Building a superpotential for a sum of two powers, one function at a time

In the continuum in three dimensions, H = −∇² + V(r) (ħ = 1, mass ½), with V(r) = r² − 1/r^(3/2). Bound the lowest level E with ℓ = 0 and with ℓ = 1 by factorizing H. Errors are relative to the kinetic energy.

Bounds are rounded outwards (lower ones down, upper ones up). Errors come from the printed numbers, unless stated otherwise.

For ℓ = 0 and any φ(r), let A = d/dr − 1/r + φ. On reduced radial functions H = A†A + L, where L = V + φ′ + 2φ/r − φ², so E ≥ inf L (Barta), as A†A ≥ 0. If the solution of Au = 0 has a finite norm and energy, it gives the upper bound ⟨L⟩. Maximizing inf L is a convex problem. Of 34 candidate terms, each step adds the one that does best and can be rounded and proved in interval arithmetic, with near ties going to the shorter formula. A few of the others, picked by rank, are compared with it, using unrounded and uncertified optima. The tables give each step's bounds, L at a few radii, and the time to round and prove the lower bound. Errors are measured from the middle of the node count's interval.

1. Alone, 1/√r leaves an error of 47%. Using 1/r^(3/4) instead would make it 2.0 times as large, and using 1/r instead would make it 5.6 times as large. With φ = 1/√r, L = 0.5/r^(3/2) − 1/r + r² ≥ −0.37, tightest at r ≈ 0.42. Here u = r exp(−2√r).
2. Adding r removes 97% of the error. That gain would be 93% as large with r/√(4 + r²), 73% with √(0.2 + r) and under 1% with 1/r. With φ = 0.79/√r + 0.916r, L = 0.185/r^(3/2) − 0.6241/r + 2.748 − 1.44728√r + 0.160944r² ≥ 1.014, tightest at r ≈ 0.28 and 1.3. Here u = r exp(−1.58√r − 0.458r²).
3. Adding 1/(0.5 + r) removes 66% of the error. That gain would be 91% as large with e^(−r), 31% with √(2 + r) and 1.2% with 1/r. With φ = 0.667/√r + 0.926r + 0.1474/(0.5 + r), L = 0.0005/r^(3/2) − 0.444889/r + 2.778 − 1.235284√r + 0.142524r² + 0.2948/(r(0.5 + r)) − 0.1966316/(√r (0.5 + r)) − 0.2729848r/(0.5 + r) − 0.16912676/(0.5 + r)² ≥ 1.047, tightest at r ≈ 0.29 and 1.2.
4. Adding r e^(−4r²) removes 61% of the error. That gain would be 62% as large with 1/r. With φ = 0.667/√r + 0.933r + 0.133/(0.5 + r) + 0.045r e^(−4r²), φ′ = −0.3335/r^(3/2) + 0.933 − 0.532/(1 + 2r)² + 0.045(1 − 8r²)e^(−4r²) and L ≥ 1.0571, tightest at r ≈ 0.19, 0.66 and 1.3.
5. Adding r/(0.04 + r²) removes 43% of the error. That gain would be 94% as large with 1/r^(3/4). With φ = 0.667/√r + 0.936r + 0.1195/(0.5 + r) + 0.0446r e^(−4r²) + 0.00572r/(0.04 + r²), φ′ = −0.3335/r^(3/2) + 0.936 − 0.478/(1 + 2r)² + 0.0446(1 − 8r²)e^(−4r²) − 0.143(1 + 5r)(5r − 1)/(1 + 25r²)² and L ≥ 1.0599, tightest at r ≈ 0.071, 0.21, 0.58 and 1.3.

A validated node count gives 1.0636633 < E < 1.0636634, with a kinetic energy near 3.02.
step | lower | error | upper | error | L(0.1) | L(0.4) | L(0.78) | L(1.3) | L(2) | time
1 | −0.37 | 47% | 11.6 | 349% | 5.82 | −0.36 | 0.05 | 1.26 | 3.68 | 8 ms
2 | 1.014 | 1.6% | 1.0651 | 0.048% | 1.901 | 1.029 | 1.036 | 1.015 | 1.098 | 30 ms
3 | 1.047 | 0.55% | 1.063757 | 0.0031% | 1.317 | 1.053 | 1.056 | 1.049 | 1.137 | 80 ms
4 | 1.0571 | 0.22% | 1.063699 | 0.0012% | 1.1172 | 1.0640 | 1.0581 | 1.0576 | 1.1150 | 0.1 s
5 | 1.0599 | 0.12% | 1.063687 | 0.00078% | 1.0623 | 1.0621 | 1.0625 | 1.0601 | 1.1058 | 0.2 s

Refitting without one term multiplies the final unrounded error by ∞ (1/√r), 250 (r), 3.6 (1/(0.5 + r)), 3.9 (r e^(−4r²)) and 1.7 (r/(0.04 + r²)). At step 2 the dual optimum (uncertified), the lowest-energy distribution that these terms can't rule out, puts probabilities 0.4226 and 0.5774 at r ≈ 0.2947 and 1.216. Its ⟨r⟩ ≈ 0.827 and ⟨V⟩ ≈ −2.18 compare with the true 0.838 and −1.95.

For ℓ = 1, L = V + φ′ + 4φ/r − φ².

1. Alone, 1/√r leaves an error of 52%. Using 1/r^(3/4) instead would make it 1.2 times as large, and using 1/r instead would make it 1.4 times as large. With φ = 1.6/√r, L = 4.6/r^(3/2) − 2.56/r + r² ≥ 2.8, tightest at r ≈ 1.2. Here u = r² exp(−3.2√r).
2. Adding r removes 99% of the error. That gain would be 95% as large with r/√(25 + r²). With φ = 0.29/√r + 0.966r, L = 0.015/r^(3/2) − 0.0841/r + 4.83 − 0.56028√r + 0.066844r² ≥ 4.246, tightest at r ≈ 1.5. Here u = r² exp(−0.58√r − 0.483r²).
3. Adding r/√(1 + r²) removes 97% of the error. That gain would be 96% as large with a constant. With φ = 0.292/√r + 0.996r − 0.05554r/√(1 + r²), L = 0.022/r^(3/2) − 0.085264/r + 4.98 − 0.581664√r + 0.007984r² − 0.2777/√(1 + r²) + 0.03243536√r/√(1 + r²) + 0.11063568r²/√(1 + r²) − 0.0030846916r²/(1 + r²) + 0.05554r²/(1 + r²)^(3/2) ≥ 4.26581, tightest at r ≈ 0.84 and 1.7.

A validated node count gives 4.26633994 < E < 4.26633995, with a kinetic energy near 2.82.
step | lower | error | upper | error | L(0.4) | L(0.91) | L(1.4) | L(1.9) | L(3) | time
1 | 2.8 | 52% | 11.17 | 245% | 11.94 | 3.31 | 2.91 | 4.02 | 9.03 | 7 ms
2 | 4.246 | 0.72% | 4.266427 | 0.0031% | 4.335 | 4.276 | 4.247 | 4.260 | 4.436 | 20 ms
3 | 4.26581 | 0.019% | 4.26634019 | 8.7×10⁻⁶% | 4.27154 | 4.26585 | 4.26606 | 4.26592 | 4.2781 | 50 ms

At step 3 the dual optimum (uncertified), the lowest-energy distribution that these terms can't rule out, puts probabilities 0.3656 and 0.6344 at r ≈ 0.7970 and 1.774. Its ⟨r⟩ ≈ 1.42 and ⟨V⟩ ≈ 1.45 compare with the true 1.41 and 1.45.

These factorizations alone put the excitation energy between 3.2021 and 3.2065.